A Delsarte–Yudin test of the axes through the tensor product of simplices with 3 and 8 vertices as a ground state of 1/(r² + 1) on ℝP¹³

N = 24 undirected axes in ℝ¹⁴ act as classical particles. Two at an angle θ have the distance r = sin θ. The energy E sums 1/(r² + 1) over all 276 pairs, and E₀ is its minimum. The candidate is the axes through the tensor products of unit vectors to the vertices of regular simplices of 3 and 8 points.

Bounds are rounded outwards (lower ones down, upper ones up). Unlike other decimals, differences from a bound (also as percentages) use its printed value.

Inner products multiply. Changing a factor contributes −1/2 and −1/7 respectively, in 2 and 7 ways. For axes these inner products are squared.

With t = cos²θ, a pair has f(t) = 1/(2 − t). The zonal polynomials of ℝP¹³ are P₁ = (14t − 1)/13, P₂ = (96t² − 32t + 1)/65, P₃ = (528t³ − 360t² + 54t − 1)/221, P₄ = (18304t⁴ − 19712t³ + 6160t² − 560t + 7)/4199, P₅ = (36608t⁵ − 54912t⁴ + 27456t³ − 5280t² + 330t − 3)/4199, … Decimals are calculated from unrounded values, and then rounded.
t | partners n | f | P₁ | P₂ | P₃ | P₄ | P₅
1/196 | 14 | 196/391 | −1/14 | 31/2401 | −0.0033203 | 0.0010242 | −0.00034536
1/49 | 7 | 49/97 | −5/91 | 929/156065 | −0.00019642 | −0.00048282 | 0.00041905
1/4 | 2 | 4/7 | 5/26 | −1/65 | −7/884 | 31/8398 | −1/16796
So E/N = ½ Σ n f = 3105383/530978. The candidate's structure factors S_k = 1 + Σ n P_k are S₁ = 0, S₂ = 26568/22295, S₃ = 0.93630, S₄ = 1.0183, S₅ = 0.99798, so it's a 1-design. Any configuration's S_k are sums of squares, and for h = Σ c_k P_k,
2E/N = 24c₀ − h(1) + Σ n (f − h) + Σ_(k≥1) c_k S_k.
A bound needs h ≤ f and c₁, c₂, … ≥ 0.

Interpolating f at its own 1/196, 1/196, 1/49, 1/49, 1/4, 1/4 gives Newton coefficients 196/391, 38416/152881, 0.1269355, 0.06412204, 0.03664116, 0.02093781, and h = 0.5198146 + 0.2800692 P₁ + 0.1249283 P₂ + 0.04743509 P₃ + 0.01416455 P₄ + 0.002401602 P₅. It proves E₀/N ≥ 5.7433, and misses the candidate by (c₂S₂ + c₃S₃ + c₄S₄ + c₅S₅)/2 ≈ 0.105.

With S₁ = 0 the 23 partners have the mean t = 5/161, so Jensen's inequality suggests a tangent nearby. At t = 1/30, f = 30/59 and f′ = 900/3481, so the tangent is h = 12630/24367 + (5850/24367) P₁. The slack f − h = (900/3481)(t − 1/30)²/(2 − t) is nonnegative on [0, 1). Hence E₀/N ≥ (24c₀ − h(1))/2 = (24 × 12630/24367 − 2640/3481)/2, and
5.84068 ≤ E₀/N ≤ 5.84843.

These bounds differ by 0.00775, which is 6.0% of the 0.129 saved over random positions. Of the slack, 9.3% comes from t = 1/196, 1.0% from t = 1/49 and 89.7% from t = 1/4. The candidate is not a ground state: numerical descent reaches a verified E/N ≤ 5.84086, which is below the candidate's E/N by 0.00756, or 98% of the gap. So 5.84068 ≤ E₀/N ≤ 5.84086.